The Hartree–Fock weight in p-quinone methide, from energy moments

p-Quinone methide, C₇H₆O, is the planar ring C(O)–CH–CH–C(CH₂)–CH–CH, numbered 1 to 6 in that order, with O7 on C1 and C8 on C4. The ring atoms lie on a circle in the yz plane, with z pointing from its centre to C1 and numbers increasing from +z towards +y, and outside bonds are radial (120° angles within substituents). Its bonds, and their symmetric copies, are C1–C2 = 1.48, C2–C3 = 1.36, C3–C4 = 1.46, C1–O7 = 1.23, C4–C8 = 1.36 and C–H = 1.09 Å. Ĥ is the Coulomb Hamiltonian of 8 π electrons (48 more are frozen) in 8 orbitals: π₁² π₂² π₃² π₄² of Hartree–Fock (RHF) in cc-pVDZ, and the 4 virtual π combinations closest to the STO-3G space. Its rounded integrals define a finite-basis problem, not the continuum one. Energies are in mEh, with totals counted from E(RHF) = −343.420 Eh. The Fock levels are π₁ −551 (29% on C1), π₂ −477 (29% on C4), π₃ −381, π₄ −328 (31% on C8), π₅ 109 (29% on C8), π₆ 250, π₇ 301 (30% on C1) and π₈ 452. Percentages are uncertified weights of orbitals on atoms and, below, of vectors in excitations i → a of the RHF determinant (only the largest are listed).

ψ is the lowest of 924 ¹A₁ states (in C₂v), with energy E₀. Bound w = |⟨Φ|ψ⟩|², for the RHF determinant Φ, from its Lanczos coefficients a_k (diagonal) and b_k, which encode its energy moments, and a sharp floor under the second level. Bounds are rounded outwards. Widths are taken from the printed bounds; other table entries, intermediate steps and diagnostics use unrounded values.

As exceptions, (V/D)², the share of the variance and the share of the slack come from the printed numbers.

The second ¹A₁ level (28% π₄² → π₅²), rounded down, is β = 178. A verified Cholesky factorization of Ĥ − β plus a rank-one term proves that only ψ lies below it (this step needs the whole matrix, and is not timed below). So w is Φ's whole weight below 178. These are the heaviest excitations in ψ, each with the norm V and mean energy D of its part of ĤΦ, and the first-order weight (V/D)² (all uncertified):
excitation | coupling V | energy D | (V/D)² | weight in ψ
π₄² → π₅² | 69 | 497 | 0.019 | 0.020
π₂ π₄ → π₅ π₇ | 76 | 919 | 0.0068 | 0.014
π₃ π₄ → π₅ π₆ | 64 | 745 | 0.0074 | 0.013
π₃² → π₆² | 78 | 771 | 0.010 | 0.010
π₁ π₂ → π₅ π₇ | 67 | 1183 | 0.0032 | 0.0054

Their V² make up 32% of the variance, b₁² = 279.13². With a₁ = 0, Cantelli's inequality gives w ≥ 178²/(178² + 279.13²) ≈ 0.289. Next, a₂ = 810.03, so the Ritz values are 405.015 ∓ √(405.015² + 279.13²) = −86.87 and 896.90. As E₀ is below the first, averaging (Ĥ − 896.90)² in Φ gives w ≤ (279.13² + 896.90²)/983.77² ≈ 0.912 (Gauss). For the other side, the pivots of the Lanczos matrix minus β start from d₁ = −178, with d₂ = 810.03 − 178 + 279.13²/178 = 1069.7. Closing the chain with a* = β + b₂²/d₂ = 178 + 427.94²/1069.7 = 349.2 makes β an eigenvalue, with the levels −136.7, 178 and 1117.9 (Gauss–Radau) and the lowest eigenvector (1, −0.4898, 0.4314). No spectrum with these moments has less weight below β (Chebyshev–Markov–Stieltjes), so w ≥ 1/(1 + 0.4898² + 0.4314²) ≈ 0.701.

Repeating this for 9 steps (9 ms to find a_k and b_k), the lowest levels also enclose E₀ (Lehmann, Ritz). The last column uses the uncertified w = 0.8591:
k | a_k | b_k | d_k | a* | E₀ ≥ | E₀ ≤ | w ≥ | w ≤ | width/(1 − w)
1 | 0 | 279 | −178 | −260 | −437.8 | 0 | 0.289 | 1 | 5.0
2 | 810 | 428 | 1070 | 349 | −136.8 | −86.8 | 0.701 | 0.912 | 1.5
3 | 1376 | 625 | 1027 | 559 | −109.0 | −99.2 | 0.821 | 0.880 | 0.42
4 | 1597 | 841 | 1038 | 859 | −104.7 | −101.8 | 0.848 | 0.869 | 0.15
5 | 1848 | 913 | 989 | 1021 | −103.67 | −102.73 | 0.8554 | 0.8639 | 0.060
6 | 2044 | 988 | 1022 | 1133 | −103.40 | −103.06 | 0.8579 | 0.8615 | 0.026
7 | 1945 | 942 | 812 | 1271 | −103.33 | −103.20 | 0.8586 | 0.8602 | 0.011
8 | 2135 | 1007 | 863 | 1353 | −103.302 | −103.259 | 0.85893 | 0.85950 | 0.0040
9 | 2399 | 1102 | 1046 | 1339 | −103.293 | −103.277 | 0.85904 | 0.85927 | 0.0016

At k = 3, 65% of the slack is in the lower bound, whose spectrum puts 0.093 at 178. The true second level has 0.0071, and the heaviest excited levels have 0.010 at 436 (53% π₂ → π₇), 0.018 at 574 (9.8% π₄² → π₆²) and 0.012 at 589 (13% π₁ → π₈), uncertified. Lowering β to 37 or −47 would leave w ≥ 0.709 or 0.351. Knowing E₀ = −103.29 would give Eckart's w ≥ 178/281.29 ≈ 0.632, and Gordon's w ≤ 1/(1 + (103.29/279.13)²) ≈ 0.880, and then [0.831, 0.866] at k = 2, [0.8541, 0.8614] at k = 3 and [0.8578, 0.8600] at k = 4.